A particle in a wavy disc with the harmonics 2, 5 and 6

A hard wall follows (0.8ρ cos t, ρ sin t), with ρ = 1 − 0.1 cos 2t + 0.05 cos 5t − 0.05 cos 6t. Bound the lowest eigenvalue λ of the continuum −∇² inside.

Bounds, including those on the sums u and v, are rounded outwards (lower ones down, upper ones up). Percentages come from the printed bounds.

The area is 0.806π, so Faber–Krahn gives λ ≥ 7.175. In polar coordinates, these two sums solve −∇²ψ = k²ψ exactly, for k = 2.75 and 2.91:

u = J₀(2.75r) − 0.61 J₂(2.75r) cos 2θ + 0.13 J₃(2.75r) cos 3θ − 0.54 J₄(2.75r) cos 4θ + 3 J₅(2.75r) cos 5θ − 15 J₆(2.75r) cos 6θ
v = J₀(2.91r) + 0.08 J₁(2.91r) cos θ − 0.61 J₂(2.91r) cos 2θ + 0.23 J₃(2.91r) cos 3θ − 0.83 J₄(2.91r) cos 4θ + 2.3 J₅(2.91r) cos 5θ − 9 J₆(2.91r) cos 6θ

Along the part of the wall that symmetry doesn't repeat, with each term rounded to three decimals and left out if that gives zero:

t | r, θ | u on the wall | v on the wall
0° | 0.720, 0.0° | 0.235 − 0.212 + 0.016 − 0.018 + 0.020 − 0.017 = 0.024 | 0.169 + 0.046 − 0.228 + 0.033 − 0.033 + 0.020 − 0.014 = −0.007
15° | 0.755, 18.5° | 0.180 − 0.180 + 0.010 − 0.006 − 0.001 + 0.008 = 0.011 | 0.112 + 0.042 − 0.192 + 0.021 − 0.011 − 0.001 + 0.007 = −0.022
30° | 0.817, 35.8° | 0.084 − 0.078 − 0.007 + 0.022 − 0.036 + 0.029 = 0.014 | 0.014 + 0.034 − 0.082 − 0.013 + 0.041 − 0.036 + 0.024 = −0.018
45° | 0.874, 51.3° | 0.001 + 0.058 − 0.023 + 0.031 − 0.011 − 0.031 = 0.025 | −0.069 + 0.024 + 0.060 − 0.046 + 0.058 − 0.011 − 0.026 = −0.010
60° | 0.978, 65.2° | −0.138 + 0.185 − 0.032 + 0.008 + 0.067 − 0.081 = 0.009 | −0.203 + 0.013 + 0.190 − 0.062 + 0.015 + 0.066 − 0.066 = −0.047
75° | 1.121, 77.9° | −0.287 + 0.271 − 0.025 − 0.051 + 0.126 + 0.059 = 0.093 | −0.336 + 0.004 + 0.267 − 0.048 − 0.093 + 0.122 + 0.048 = −0.036
90° | 1.150, 90.0° | −0.310 + 0.296 − 0.083 + 0.226 = 0.129 | −0.354 + 0.289 − 0.150 + 0.182 = −0.033
105° | 1.026, 102.1° | −0.193 + 0.267 + 0.021 − 0.039 − 0.086 + 0.037 = 0.007 | −0.255 − 0.006 + 0.270 + 0.042 − 0.072 − 0.084 + 0.030 = −0.075
120° | 0.930, 114.8° | −0.077 + 0.179 + 0.028 + 0.007 − 0.054 − 0.061 = 0.022 | −0.145 − 0.015 + 0.186 + 0.057 + 0.013 − 0.053 − 0.050 = −0.007
135° | 0.938, 128.7° | −0.087 + 0.061 + 0.027 + 0.040 + 0.015 − 0.046 = 0.010 | −0.155 − 0.022 + 0.063 + 0.054 + 0.074 + 0.015 − 0.038 = −0.009
150° | 0.891, 144.2° | −0.024 − 0.084 + 0.008 + 0.030 + 0.054 + 0.047 = 0.031 | −0.094 − 0.031 − 0.088 + 0.016 + 0.055 + 0.053 + 0.038 = −0.051
165° | 0.734, 161.5° | 0.214 − 0.174 − 0.010 − 0.005 + 0.001 + 0.007 = 0.033 | 0.147 − 0.043 − 0.186 − 0.020 − 0.010 + 0.001 + 0.006 = −0.105
180° | 0.640, 180.0° | 0.363 − 0.181 − 0.012 − 0.012 − 0.012 − 0.009 = 0.137 | 0.304 − 0.047 − 0.196 − 0.025 − 0.022 − 0.012 − 0.007 = −0.005

A fine grid with a bound on the second derivative proves u ≥ 0.0048 and v ≤ −0.0040 on the whole wall. As v(0) = 1, a nodal domain of v lies inside, so λ ≤ 2.91² = 8.4681. If u were negative somewhere inside, that nodal domain would have the level 2.75², and so by Faber–Krahn an area of at least 0.7647π. For r ≤ 0.25, |Jₘ(x)| ≤ (x/2)ᵐ/m! gives u ≥ J₀(0.6875) − 0.038 > 0. The remaining area 0.7435π is too small. So u is positive, and by Barta λ ≥ 2.75² = 7.5625. Linear programs for the coefficients, which must leave a margin for the gaps in the grid, give:

highest order | lower | upper | gap/upper | time
0 | 4.2 | 14.2 | 70% | 0.3 s
1 | 4.3 | 12.5 | 66% | 0.5 s
2 | 6.90 | 8.94 | 23% | 0.5 s
4 | 6.92 | 8.89 | 22% | 0.6 s
7 | 7.67 | 8.36 | 8.3% | 0.9 s
11 | 7.81 | 8.19 | 4.6% | 1.3 s
17 | 7.91 | 8.10 | 2.3% | 1.9 s

The best lower bound, 7.91, beats Faber–Krahn by 10%.